Pairing of 4 active neutrons in the orbits below ²⁰⁸Pb: quasi-spin bounds

Above a frozen core, the model keeps three levels (p3/2, f5/2, p1/2) at ε = 0, 0.3, 0.9 MeV, with room for Ω = 2, 3, 1 time-reversed pairs. All 4 neutrons are paired (seniority 0). With p_j pairs in level j, and S₊ = Σ S_j₊ creating a pair in any state,
H = 0.6 p₂ + 1.8 p₃ − G S₊S₋, G = 0.08 MeV.
Bound the lowest energy E in this sector.

Bounds are rounded outwards (lower ones down, upper ones up), and the terms that go into them to the safe side. Gaps come from the printed numbers, unless stated otherwise.

The levels are quasi-spins 1, 3/2, 1/2, with S_j₊S_j₋ = p_j(Ω_j − p_j + 1). The Fermi sea p = (2, 0, 0) gives E ≤ 0 − 0.08·(2·1) = −0.16. The total quasi-spin is ≤ 3, so its Casimir gives S₊S₋ ≤ 2·5 = 10 and E ≥ 0 − 0.08·10 = −0.8. The state φ that attains 10 fills each level to 1/3, and has energy (1/3)·3.6 − 0.8 ≤ 0.4000.

Schur complement. The state φ draws 2 of 6 places without replacement, so its energy variance is (2·4/5)·[4.32/6 − (3.6/6)²] ≤ 0.576. Orthogonal to φ the quasi-spin is ≤ 2, so S₊S₋ ≤ 1·4 and H ≥ 0 − 0.08·4 = −0.32. The lower root of (0.4 − E)(−0.32 − E) = 0.576 gives E ≥ −0.8000.

Barta. No off-diagonal element of H is positive, so E is at least the least local energy Hψ/ψ of any ψ > 0. With the amplitude Π x_j^p_j on each placement of the 2 pairs, Hψ/ψ = Σ 2ε_j p_j − G[2 + (Σ p_j/x_j)(Σ (Ω_j − p_j) x_j)]. For x = 1, 0.2831, 0.1123, the four lowest of the 5 fillings p and the highest are
(2, 0, 0): 0 − 0.08·(2 + 2·0.9616) ≥ −0.3139
(0, 2, 0): 1.2 − 0.08·(2 + 7.06465·2.3954) ≥ −0.3139
(0, 1, 1): 2.4 − 0.08·(2 + 12.43705·2.5662) ≥ −0.3133
(1, 1, 0): 0.6 − 0.08·(2 + 4.53233·1.6785) ≥ −0.1687
(1, 0, 1): 1.8 − 0.08·(2 + 9.90472·1.8493) ≥ 0.1746
So E ≥ −0.3139.

Two-level pieces. Write H as a sum of two pieces, each with one step of the spectrum and a share of G, so that E is at least the sum of their minima. With q pairs above level k, a piece is tridiagonal in q, for two quasi-spins that Perron–Frobenius makes maximal.
k | piece | quasi-spins | q | lowest ≥
1 | 0.6 q − 0.0792 S₊S₋ | 1, 2 | 0 to 2 | −0.30086
2 | 1.2 q − 0.0008 S₊S₋ | 5/2, 1/2 | 0 to 1 | −0.00641
Piece 1 has diagonal (−0.1584, 0.1248, 0.7248) and off-diagonal −0.0792·(√8, √12). Shifted by 0.30086, its pivots are 0.142, 0.0734, 0.00034 > 0.
Piece 2 has diagonal (−0.0064, 1.1952) and off-diagonal −0.0008·(√8). Shifted by 0.00641, its pivots are 1.00×10⁻⁵, 0.69 > 0.
Summing both, E ≥ −0.3073.

Cauchy–Schwarz. With weights w = 0.55556, 0.4, 0.04444 of sum 1, S₊S₋ ≤ Σ S_j₊S_j₋/w_j, so H ≥ Σ f_j(p_j) with convex f_j:
f₁ = −(0.08/0.55556) p(3 − p), increments −0.2880, 0
f₂ = 0.6 p − (0.08/0.4) p(4 − p), increments 0, 0.4000, 0.8000
f₃ = 1.8 p − (0.08/0.04444) p(2 − p), increments −0.0002
The 2 smallest increments end at −0.0002 (next: 0) and give p = (1, 0, 1), so E ≥ −0.288 + 0 − 0.00019 ≥ −0.2882.

The projected BCS state (S₁₊ + 0.21 S₂₊ + 0.076 S₃₊)²|0⟩/2! has a squared norm of about 1.28, the t² coefficient of (1 + t)² (1 + 0.0441 t)³ (1 + 0.005776 t). It has ⟨p⟩ ≈ 1.77, 0.216, 0.00960 and, from unrounded values, Σ 2ε_j⟨p_j⟩ ≤ 0.146864 and ⟨S₊S₋⟩ ≥ 5.2115, so E ≤ 0.146864 − 0.08·5.2115 ≤ −0.27005. Barta's least and greatest local energies Hψ/ψ for a converged ψ > 0 (5 components, 10 ms) give −0.27114 ≤ E ≤ −0.27113, with ⟨p⟩ ≈ 1.77, 0.219, 0.00978. That upper bound is a gain of 0.11113 MeV on the sea, of which this projected state misses 0.97%.

The column G = 0.08 gives the gap from each lower bound above to −0.27113, as a share of that gain. The other two use their own gains, and retuned, unrounded bounds.
method | G = 0.02 | G = 0.08 | G = 0.32 | time
Casimir | 3109% | 476% | 59% | <1 ms
Schur | 8555% | 476% | 14% | <1 ms
Barta | 86% | 38% | 2.0% | 20 ms
two-level pieces | 23% | 33% | 6.1% | 20 ms
Cauchy–Schwarz | 0.30% | 15% | 42% | 50 ms